Intermediate Hamiltonians for the attractive Hellmann potential

In the continuum in three dimensions, H = −½∇² + V(r) in atomic units, with V(r) = −(1 + 4e^(−2r))/r. Bound the lowest level E with ℓ = 0 and with ℓ = 1, by splitting off a solvable Coulomb Hamiltonian H₀ and projecting the rest on N functions. Errors, in brackets, are relative to the binding energy.

Bounds are rounded outwards (lower ones down, upper ones up), and the Sturmians' κ and Z in the safe direction. Errors come from the printed numbers.

Write H = H₀ + W with W > 0. By Cauchy–Schwarz, W ≥ Σ|i⟩(B⁻¹)ᵢⱼ⟨j| for any N functions, where Bᵢⱼ = ⟨i|1/W|j⟩. Bazley takes H₀'s lowest eigenstates, so the levels are bounded below by those of an N×N matrix, but capped at the first level of H₀ that is left out. Ritz's upper bound uses ⟨i|W|j⟩ in place of B⁻¹. Integrals and eigenvalues are enclosed in interval arithmetic, and errors are measured from the middle of a validated node count's interval. The tables give that matrix's lowest eigenvalue, the cap, and the resulting bounds.

For ℓ = 0, −6.44934730 < E < −6.44934729, and the next level is between −0.32923 and −0.32922. The base potential −5/r leaves W = 4/r − 4e^(−2r)/r. H₀'s levels begin −12.5, −25/8 and −25/18, and its first two reduced radial functions are r e^(−5r) and (1 − 5r/2)r e^(−5r/2). In the first, ⟨1/W⟩ ≈ 0.167405, whose inverse 5.97354 replaces ⟨W⟩ = 55/9 ≈ 6.11111. For N = 2, with normalized functions, B ≈ [[0.167405, −0.0186225], [−0.0186225, 0.335479]] and B⁻¹ ≈ [[6.01065, 0.333652], [0.333652, 2.99933]].
N | matrix's lowest | cap | lower | Ritz | lower, next level
1 | −6.5265 | −25/8 | −6.527 (1.2%) | −6.388 (0.95%) | −3.13 (851%)
2 | −6.5068 | −25/18 | −6.507 (0.89%) | −6.423 (0.41%) | −1.39 (322%)
3 | −6.5025 | −25/32 | −6.503 (0.83%) | −6.428 (0.33%) | −0.782 (138%)
4 | −6.5008 | −0.5 | −6.501 (0.80%) | −6.430 (0.30%) | −0.500 (52%)
6 | −6.4995 | −25/98 | −6.500 (0.79%) | −6.431 (0.28%) | −0.3334 (1.3%)

Bound Coulomb states are not complete, but the Sturmians Sₙ, which are r e^(−κr) times Laguerre polynomials orthonormal in the weight 1/r, are. With a base −Z/r, they make H₀ + ½κ² diagonal, with entries κ(n + 1) − Z for n = 0, 1, …. Projecting W on Sₙ/r then proves E ≥ −½κ² if that diagonal plus B⁻¹ is positive, and no omitted entry is negative. Any Z ≥ 5 keeps W positive, and Z is taken about as large as the omitted entries allow. The Ritz column uses its own κ, at which −½κ² is its result. For N = 1, κ = 3.615 and Z = 7.2 give the entries −3.585 and 0.03, and B⁻¹ ≈ 3.5850077 lifts the first to 7.7×10⁻⁶. For N = 2, κ = 3.5931 and Z = 10.7 give the entries −7.1069, −3.5138 and 0.0793. Then B ≈ [[0.13948147, 0.013823013], [0.013823013, 0.12864929]], and the sum [[0.139675, −0.778625], [−0.778625, 4.34293]] has determinant 0.00034.
N | κ | Z | lower | Sturmian Ritz | time
1 | 3.615 | 7.2 | −6.535 (1.3%) | −5.71 (11%) | 70 ms
2 | 3.5931 | 10.7 | −6.4552 (0.091%) | −6.372 (1.2%) | 0.1 s
3 | 3.5916 | 14.3 | −6.44980 (0.0070%) | −6.4404 (0.14%) | 0.3 s
4 | 3.591507 | 17 | −6.44947 (0.0019%) | −6.4482 (0.018%) | 0.4 s
6 | 3.59147546 | 25 | −6.44934799 (0.000011%) | −6.449326 (0.00033%) | 0.8 s
From below, two Sturmians beat the best result with six bound states.

For ℓ = 1, −0.156903 < E < −0.156902, and the next level is between −0.06503 and −0.06502. With the base −5/r, H₀'s levels begin −25/8, −25/18 and −25/32, and its first two reduced radial functions are r²e^(−5r/2) and (1 − 5r/6)r²e^(−5r/3). In the first, ⟨1/W⟩ ≈ 0.2942755, whose inverse 3.39818 replaces ⟨W⟩ = 8880/2401 ≈ 3.69846. For N = 2, with normalized functions, B ≈ [[0.2942755, −0.07560804], [−0.07560804, 0.6365270]] and B⁻¹ ≈ [[3.50515, 0.416349], [0.416349, 1.62048]].
N | matrix's lowest | cap | lower | Ritz | lower, next level
1 | 0.2732 | −25/18 | −1.39 (786%) | 0.574 (466%) | −1.39 (2040%)
2 | −0.1171 | −25/32 | −0.782 (398%) | −0.099 (37%) | −0.782 (1100%)
3 | −0.15477 | −0.5 | −0.500 (219%) | −0.1519 (3.2%) | −0.500 (669%)
4 | −0.157231 | −25/72 | −0.348 (122%) | −0.15649 (0.26%) | −0.348 (435%)
6 | −0.157256 | −25/128 | −0.196 (25%) | −0.15652 (0.24%) | −0.196 (201%)
The cap sets the lower bound on E at N = 1, 2, 3, 4 and 6.

With Sturmians, the entries are κ(n + 2) − Z. For N = 1, κ = 1.67 and Z = 5 give the entries −1.66 and 0.01, and B⁻¹ ≈ 3.25020 lifts the first to 1.6. For N = 2, κ = 1.25 and Z = 5 give the entries −2.5, −1.25 and 0. Then B ≈ [[0.283014, 0.0335358], [0.0335358, 0.294067]], and the sum [[1.08180, −0.408473], [−0.408473, 2.19717]] has determinant 2.2.
N | κ | Z | lower | Sturmian Ritz | time
1 | 1.67 | 5 | −1.40 (792%) | −0.139 (11%) | 0.1 s
2 | 1.25 | 5 | −0.782 (398%) | −0.143 (8.9%) | 0.2 s
3 | 1 | 5 | −0.500 (219%) | −0.146 (6.9%) | 0.3 s
4 | 0.834 | 5 | −0.348 (122%) | −0.1490 (5.0%) | 0.5 s
6 | 0.625 | 5 | −0.196 (25%) | −0.1530 (2.5%) | 0.8 s
From below, these Sturmians don't beat the best result with six bound states.